Slicing a valley into transverse oscillators

(a) A particle in two dimensions has H = −∇² + V with V = x⁴ + (x⁴ + 2)²y² (ħ²/2m = 1). E₀ is its lowest energy. Bound E₀ from below by solving for y at fixed x, and from above by a trial state.
(b) As in (a), with V = 2x⁴ + (x⁴ + 2)²y².

Bounds are rounded outwards (lower ones down, upper ones up). Gaps and percentages come from the rounded numbers as printed.

(a) At fixed x the y oscillator has energy at least x⁴ + 2. So E₀ is at least the lowest level of a particle on the line, for which now V = 2x⁴ + 2. Its ground state is even, so work on x > 0. For real W(x), integrating ‖ψ′ + Wψ‖² by parts gives H = A†A + U, with A = d/dx + W and U = V + W′ − W² (W(0) = 0 leaves no boundary term). As A†A ≥ 0, E₀ ≥ inf U, and a number lies under U if the difference can be written with no negative term.

With W = ax, U = 2x⁴ − a²x² + a + 2, and inf U is largest near a = 1.26. For W = 4x/3,
  W′ = 4/3 and W² = 16x²/9
  U = 2x⁴ − 16x²/9 + 10/3
  U − 238/81 = 2x⁴ − 16x²/9 + 32/81 = 2(x² − 4/9)² ≥ 0
so E₀ ≥ 238/81 > 2.93.

With W = bx² + ax, U = (2 − b²)x⁴ − 2abx³ − a²x² + 2bx + a + 2, and inf U is largest near a = 1.19 and b = 0.500. For W = 2x²/5 + 6x/5,
  W′ = 4x/5 + 6/5 and W² = 4x⁴/25 + 24x³/25 + 36x²/25
  U = 46x⁴/25 − 24x³/25 − 36x²/25 + 4x/5 + 16/5
  U − 503/160 = x(x − 3/4)²(46x/25 + 9/5) + (9/40)(x − 1/2)² + x/80 ≥ 0
so E₀ ≥ 503/160 > 3.14.

Upper bound, in the plane. Under ψ², let x and y be independent Gaussians with variances α and β, and means 0. The Gaussian has ⟨H⟩ = 1/(4α) + 1/(4β) + 3α² + β(105α⁴ + 12α² + 4), and α = 1/4 and β = 1/4 give E₀ ≤ 1 + 1 + 3/16 + 1321/1024 = 3561/1024 < 3.48.

So 3.14 ≤ E₀ ≤ 3.48, a gap of 10% of the zero-point energy. Numerically (uncertified) E₀ ≈ 3.360. On the same scale the lower bounds 2.93 and 3.14 miss it by 13% and 6.5%, and the upper by 3.6%. The problem on the line has its level near 3.336, so slicing causes 11% of the best lower bound's miss.

(b) At fixed x the y oscillator has energy at least x⁴ + 2. So E₀ is at least the lowest level of a particle on the line, for which now V = 3x⁴ + 2.

With W = ax, U = 3x⁴ − a²x² + a + 2, and inf U is largest near a = 1.44. For W = 3x/2,
  W′ = 3/2 and W² = 9x²/4
  U = 3x⁴ − 9x²/4 + 7/2
  U − 197/64 = 3x⁴ − 9x²/4 + 27/64 = 3(x² − 3/8)² ≥ 0
so E₀ ≥ 197/64 > 3.078.

With W = bx² + ax, U = (3 − b²)x⁴ − 2abx³ − a²x² + 2bx + a + 2, and inf U is largest near a = 1.36 and b = 0.612. For W = 7x²/10 + 27x/20,
  W′ = 7x/5 + 27/20 and W² = 49x⁴/100 + 189x³/100 + 729x²/400
  U = 251x⁴/100 − 189x³/100 − 729x²/400 + 7x/5 + 67/20
  U − 67/20 = 251x⁴/100 − 189x³/100 − 729x²/400 + 7x/5 = (251/100)x²(x − 3/4)² + (15/8)x(x − 69/80)² + 53x/10240 ≥ 0
so E₀ ≥ 67/20 = 3.35.

Upper bound, in the plane. The Gaussian has ⟨H⟩ = 1/(4α) + 1/(4β) + 6α² + β(105α⁴ + 12α² + 4), and α = 5/24 and β = 1/4 give E₀ ≤ 6/5 + 1 + 25/96 + 521843/442368 < 3.641.

So 3.350 ≤ E₀ ≤ 3.641, a gap of 8.2% of the zero-point energy. Numerically (uncertified) E₀ ≈ 3.5469. On the same scale the lower bounds 3.078 and 3.350 miss it by 13% and 5.6%, and the upper by 2.7%. The problem on the line has its level near 3.5293, so slicing causes 8.9% of the best lower bound's miss.